Enclosing the natural occupation numbers of HSeN

HSeN lies in the yz plane, with z pointing from Se to N and H on the +y side. It has Se–H = 1.56 Å, Se–N = 1.66 Å and ∠HSeN = 108°. Ĥ is the Coulomb Hamiltonian of 12 electrons (30 more are frozen) in 9 orbitals: 12a′² 13a′² 14a′² 15a′² 5a″² 16a′² of Hartree–Fock (RHF) in cc-pVDZ, and the 3 virtual combinations closest to the STO-3G space. Its rounded integrals define a finite-basis problem, not the continuum one. Energies are in mEh, with totals counted from E(RHF) = −2454.709 Eh. The Fock levels are 12a′ −1149 (56% on N), 13a′ −820 (56% on Se), 14a′ −566 (43% on Se), 15a′ −493 (62% on N), 5a″ −435 (79% on Se), 16a′ −385 (64% on N), 6a″ 132 (79% on N), 17a′ 284 (48% on Se) and 18a′ 397 (55% on Se). Percentages are uncertified weights of orbitals on atoms and, below, of vectors in excitations i → a of the RHF determinant (only the largest are listed).

ψ is the lowest of 1316 ¹A′ states (in Cs), and n₁ ≥ … ≥ n₉ are the eigenvalues of its spin-summed one-electron density matrix. Given sharp floors L under its energy and β under the next level, bound them from the energies E and occupations of trial states φ: configuration interaction truncated by excitation rank. Bounds are rounded outwards. Widths are taken from the printed bounds; other table entries, intermediate steps and diagnostics use unrounded values.

As an exception, sums of occupations come from their rounded bounds. The margin (±) from Weyl's inequality is rounded up.

The second ¹A′ level (67% 16a′² → 6a″²), rounded down, is β = 113. A verified Cholesky factorization of Ĥ − β plus a rank-one term proves that only ψ lies below it (this step needs the whole matrix, and is not timed below). A converged Temple bound gives L ≈ −98.3554. By Eckart, the angle between φ and ψ has sin²θ ≤ (E − L)/(β − L). Half of any orbital's occupation is a probability, sin²α, and no measurement separates two states by more than their angle, so α moves by at most θ. By min–max this holds for each n_k.

CISDT lies 4.8501 above L, so θ ≤ arcsin √(4.8501/211.355) ≈ 0.1521. Its n₇ = 0.0776 has α = 0.1983, so ψ's lies between 2 sin²(0.1983 − θ) and 2 sin²(0.1983 + θ), in [0.004, 0.236]. Its n₆ = 1.9396 has α = 1.3961, so ψ's lies between 2 sin²(1.3961 − θ) and 2 sin²(1.3961 + θ), in [1.793, 1.999]. Weyl's inequality with the trace distance gives only n₇ = 0.0776 ± 0.303, which does not even prove it positive. The last column divides by the uncertified true n₇ = 0.0885.
φ | dimension | ms to find φ | E − L | θ ≤ | true θ (uncertified) | n₆ of φ | of ψ | n₇ of φ | of ψ | width/n₇
RHF | 1 | <0.1 | 98.4 | 0.751 | 0.35 | 2 | [1.069, 2] | 0 | [0, 0.931] | 11
CISD | 106 | 0.6 | 8.33 | 0.200 | 0.081 | 1.9516 | [1.756, 2] | 0.0656 | [0, 0.278] | 3.1
CISDT | 396 | 6 | 4.85 | 0.153 | 0.055 | 1.9396 | [1.793, 1.999] | 0.0776 | [0.004, 0.236] | 2.6
CISDTQ | 891 | 48 | 0.234 | 0.0333 | 0.0098 | 1.9316 | [1.905, 1.954] | 0.0876 | [0.062, 0.117] | 0.62
CISDTQ5 | 1216 | 130 | 0.0374 | 0.0134 | 0.0036 | 1.9309 | [1.920, 1.941] | 0.0884 | [0.077, 0.100] | 0.26

With CISDTQ5's θ ≤ 0.0134:
occupation | φ's natural orbital | in φ | α | in ψ
n₁ | 53% 12a′ | 1.9971 | 1.5330 | [1.9947, 1.9989]
n₂ | 50% 13a′ | 1.9865 | 1.4885 | [1.9817, 1.9906]
n₃ | 60% 14a′ | 1.9806 | 1.4721 | [1.975, 1.986]
n₄ | 60% 15a′ | 1.9619 | 1.4323 | [1.954, 1.969]
n₅ | 74% 16a′ | 1.9552 | 1.4206 | [1.946, 1.963]
n₆ | 99% 5a″ | 1.9309 | 1.3838 | [1.920, 1.941]
n₇ | 99% 6a″ | 0.0884 | 0.2118 | [0.077, 0.100]
n₈ | 98% 17a′ | 0.0590 | 0.1726 | [0.050, 0.069]
n₉ | 99% 18a′ | 0.0405 | 0.1428 | [0.033, 0.049]

The weak occupations, from n₇ on, add up to [0.160, 0.218], while 12 less the others gives [0.151, 0.229]. Between 0.02 and 1.98, a common rule for choosing active orbitals, lie n₄ to n₉, and n₃ remains undecided. Lowering L by 0.1 would widen n₇ to [0.068, 0.111], by 1 to [0.039, 0.155] and by 10 to [0, 0.343].

Varying Se–H, with new orbitals, CISDTQ5 gives:
Se–H | E − L | β − L | θ ≤ | n₆ of φ | of ψ | n₇ of φ | of ψ
1.40 Å | 0.0240 | 203 | 0.0109 | 1.9369 (5a″) | [1.929, 1.945] | 0.0840 (6a″) | [0.075, 0.093]
1.56 Å | 0.0374 | 211 | 0.0134 | 1.9309 (5a″) | [1.920, 1.941] | 0.0884 (6a″) | [0.077, 0.100]
1.80 Å | 0.0720 | 215 | 0.0184 | 1.9166 (16a′) | [1.901, 1.931] | 0.1065 (17a′) | [0.090, 0.124]
2.10 Å | 0.142 | 196 | 0.0270 | 1.8421 (16a′) | [1.811, 1.870] | 0.1890 (17a′) | [0.158, 0.222]
2.50 Å | 0.264 | 186 | 0.0377 | 1.7246 (16a′) | [1.670, 1.775] | 0.3106 (17a′) | [0.258, 0.368]